Boundary terms in a cluster bound for the t–J model on the dimerized chain at n = 1/2

Spin-½ electrons move on an infinite one-dimensional lattice with sites A and B in each cell, and the operators c are projected so that no site is doubly occupied. Each cell's bonds, with the far end's cell offset in brackets, are of two types:
  α (strong): A–B, with t = 1, J = 1
  β (weak): B–A(1), with t = 0.7, J = 0.49
Each site has two bonds.

  H = Σ_bonds [−t T_ij + J(S_i·S_j − (1/4) n_i n_j)],

with T_ij = Σ_σ (c†_iσ c_jσ + h.c.), n_i = n_i↑ + n_i↓ and S_i the spin at i. There are n = 1/2 electrons per site, or 1 per cell, and e is the ground-state energy per site.

Take the cluster A0 B0 A1 B1 A2 B2, with sites numbered 1 to 6 in that order. Sites are named by position, so B1 is site B of cell 1. Which equalities between the means of equivalent operators raise its lower bound on e most, starting from equal weights?

Bounds are rounded outwards (lower ones down, upper ones up). Gaps and percentages come from the printed numbers.

Averaging a ground state over the lattice's symmetries keeps its energy and gives equivalent terms equal means. All sites are equivalent. So if a cluster operator h has the same total coefficient, for each type of term, as one cell of H − μ Σ n_i, then 2e − μ = ⟨h⟩, which is at least the lowest level λ of h over all sectors of particle number and Sᶻ. Each bound has its own best μ, and a cluster's means refer to a mixture of the lowest states of h with the right density. The cluster has the bonds α 12 34 56, β 23 45. Equal weights give
  h = −(1/3)(T_12 + T_34 + T_56) − 0.35(T_23 + T_45) + (1/3)(S_1·S_2 + S_3·S_4 + S_5·S_6) − (1/12)(n_1 n_2 + n_3 n_4 + n_5 n_6) + 0.245(S_2·S_3 + S_4·S_5) − (49/800)(n_2 n_3 + n_4 n_5) − μ[(1/3)(n_1 + n_2 + n_3 + n_4 + n_5 + n_6)],
and e ≥ −0.6681 at μ ≈ −0.34. The largest sector has 90 states. Some of the means that should agree are (uncertified)
  T_12 0.779, T_34 0.666;
  S_1·S_2 −0.059, S_3·S_4 −0.093;
  n_1 n_2 0.091, n_3 n_4 0.175;
  n_1 0.433, n_2 0.542, n_3 0.525.

Upper bounds come from trial states. Uncorrelated sites, filled at random, have energy −149/3200. A Fermi sea with one fixed spin direction on each site (a net spin of 0.25 per site) gives e ≤ −0.5634. Matrix-product states of bond dimension 16, 40 and 100 give e ≤ −0.6336, −0.6343 and −0.6344. A gap is the distance from a lower bound to −0.6344, relative to the energy −149/3200 + 0.6344 ≈ 0.5878 gained over the uncorrelated sites.

If operators F and G are equivalent in the lattice, a multiple of F − G may be added to h, and the best one forces ⟨F⟩ = ⟨G⟩. Below, operators are averaged over the permutations generated by (1 6)(2 5)(3 4). For the five types of operator whose means disagree most, among simple ones on up to three orbitals, imposing just the most violated relation gives
  T_12 − T_34, with mean 0.113: e ≥ −0.6608;
  n_3 T_56 − n_1 T_34, with mean 0.112: e ≥ −0.6597;
  n_2 − n_1, with mean 0.109: e ≥ −0.6653;
  T_13 − T_24, with mean 0.096: e ≥ −0.6660;
  n_3 n_4 − n_1 n_2, with mean 0.084: e ≥ −0.6654.
Each step below makes such trials and keeps the best, reoptimizing all coefficients. An arrow is a translation, and ~ another symmetry.
step | F | G | their sites | ⟨F⟩, ⟨G⟩ before | both after | lower bound | its rise as a share of the starting gap
1 | n_3 T_56 | n_1 T_34 | A1 A2 B2 → A0 A1 B1 | 0.399, 0.287 | 0.370 | −0.6597 | 25%
2 | T_12 | T_34 | A0 B0 → A1 B1 | 0.762, 0.700 | 0.721 | −0.6575 | 6.5%
3 | n_2 T_13 | n_3 T_24 | B0 A0 A1 ~ A1 B0 B1 | 0.185, 0.125 | 0.157 | −0.6566 | 2.7%
4 | n_2 n_4 | n_1 n_3 | B0 B1 ~ A0 A1 | 0.233, 0.230 | 0.232 | −0.6565 | 0.3%
5 | n_3 T_46 | n_1 T_24 | A1 B1 B2 → A0 B0 B1 | 0.218, 0.211 | 0.214 | −0.6565 | 0%

Steps 1, 3, 4 and 5 bring in operators that h did not contain. Rounded to three decimals, the final certificate, at μ = −0.575, adds to h
  0.15(n_3 T_56 − n_1 T_34) + 0.151(T_12 − T_34) + 0.045(n_2 T_13 − n_3 T_24) + 0.054(n_2 n_4 − n_1 n_3) + 0.02(n_3 T_46 − n_1 T_24).
With 0, 1, 2, … electrons the lowest levels are about 0.00, −0.50, −0.707, −0.738, −0.720, −0.57, −0.01. The proved minimum gives e ≥ [−0.7379 − 0.575]/2 ≥ −0.6565.

Optimizing the weights of H's terms imposes 5 relations and gives −0.6565. Whole families, with S_ij = ½ c†_i σ c_j + h.c. (σ being the Pauli matrices), add to that:
family | more relations | lower bound | share of that gap closed
+ S_k·S_ij | 6 | −0.6563 | 0.9%
+ n_k T_ij | 6 | −0.6563 | 0.9%
+ S_i·S_j | 1 | −0.6564 | 0.5%
+ the families on up to two orbitals together | 3 | −0.6564 | 0.5%
+ the families on up to three orbitals together | 23 | −0.6562 | 1.4%
The single families' largest mismatches at the optimized weights are S_1·S_23 −0.155 against S_3·S_45 −0.158; n_2 T_14 0.109 against n_3 T_14 0.104; S_1·S_3 −0.092 against S_2·S_4 −0.097.
The families n_k S_i·S_j, T_ij, n_i n_j and n_k n_i n_j, with ten relations in all, gain next to nothing alone and have no row. The last row took 0.1 s from a warm start, and the five chosen relations reach 97% of its gain over their starting point.

The gap 0.0218 of the best bound splits among the terms of H by the difference of their uncertified means:
term | coefficient per site | mean in the bound | in the best trial state | part of the gap
T_ij on α bonds | −0.5 | 0.7288 | 0.7421 | −0.007
S_i·S_j on α bonds | 0.5 | −0.0768 | −0.0712 | 0.003
n_i n_j on α bonds | −0.125 | 0.1280 | 0.1211 | 0.001
T_ij on β bonds | −0.35 | 0.5796 | 0.5045 | 0.026
S_i·S_j on β bonds | 0.245 | −0.0957 | −0.0970 | −0.0003
n_i n_j on β bonds | −49/800 | 0.1809 | 0.2001 | −0.001

Result: −0.6562 ≤ e ≤ −0.6344, a gap of 3.7%. The lower bound comes from adding the families on up to three orbitals together, by a separate certificate that is not shown. The best mean-field energy found, −0.5634, is too high by 0.0710 to 0.0928.